Shooting with a truncated series for a quadratic-plus-quartic potential in three dimensions

(a) A particle in three dimensions has H = −∇² + V with V = r⁴/20 + 9r² (ħ²/2m = 1). E₀ is its lowest energy with angular momentum ℓ = 1. Enclose E₀ with a few terms of a Taylor series.
(b) As in (a), with V = 2r⁴ + 9r².

Bounds are rounded outwards (lower ones down, upper ones up). Gaps and percentages come from the rounded numbers as printed.

(a) Writing ψ = rYf(r), with Y a spherical harmonic, makes f a radial function in 5 dimensions, with ∇²f = f″ + 4f′/r and weight r⁴.

Solve (H − E)Pφ = 0 by a series P = Σcₙrⁿ with c₀ = 1, and cut it off, leaving (H − E)Pφ = Rφ. If P > 0 and R ≥ 0, Barta's inequality gives E₀ ≥ E. If R ≤ 0 up to a first zero of P, then Pφ cut off there is a trial state, and E₀ ≤ E.

With E = 15 and φ = e^(−3r²/2), n(n + 3)cₙ = (6n − 12)cₙ₋₂ + (1/20)cₙ₋₆. So c₂ = 0/10 = 0 and c₄ = 0/28 = 0. Stopping there,
  P = 1 > 0
  R = r⁴/20 ≥ 0
so E₀ ≥ 15.

With E = 151/10 and φ = e^(−3r²/2), n(n + 3)cₙ = (6n − 121/10)cₙ₋₂ + (1/20)cₙ₋₆. So c₂ = (−1/10)/10 = −1/100 and c₄ = (−119/1000)/28 = −17/4000. Stopping there,
  P(5) = 1 − 1/4 − 85/32 < 0
  −R = 17r⁸/80000 + r⁶/2000 + 2063r⁴/40000 ≥ 0 up to r = 5
so E₀ ≤ 151/10 = 15.1.

So 15.000 ≤ E₀ ≤ 15.100, a gap of 0.66% of the height above the bottom of the well. Numerically (uncertified) E₀ ≈ 15.0483. On the same scale the lower bound misses it by 0.32%, and the upper by 0.34%.

(b) With E = 82/5 and φ = e^(−9r²/4), n(n + 3)cₙ = (9n − 119/10)cₙ₋₂ − (45/4)cₙ₋₄ + 2cₙ₋₆. So c₂ = (61/10)/10 = 61/100 and c₄ = (14701/1000 − 45/4)/28 = 493/4000. Stopping there,
  P = 493r⁴/4000 + 61r²/100 + 1 > 0
  R = 493r⁸/2000 − 533r⁶/3200 + 13053r⁴/40000 = (493/2000)r⁴(r² − 1)² + 5223r⁶/16000 + 3193r⁴/40000 ≥ 0
so E₀ ≥ 82/5 = 16.4.

With E = 50/3 and φ = e^(−7r²/4), n(n + 3)cₙ = (7n − 79/6)cₙ₋₂ − (13/4)cₙ₋₄ + 2cₙ₋₆. So c₂ = (5/6)/10 = 1/12 and c₄ = (89/72 − 13/4)/28 = −145/2016. Stopping there,
  P(3) = 1 + 3/4 − 1305/224 < 0
  −R = 145r⁸/1008 − 3229r⁶/8064 + 4169r⁴/12096 = (145/1008)r⁴(r² − 3/2)² + 251r⁶/8064 + 127r⁴/6048 ≥ 0 up to r = 3
so E₀ ≤ 50/3 < 16.667.

So 16.400 ≤ E₀ ≤ 16.667, a gap of 1.6% of the height above the bottom of the well. Numerically (uncertified) E₀ ≈ 16.5872. On the same scale the lower bound misses it by 1.1%, and the upper by 0.48%.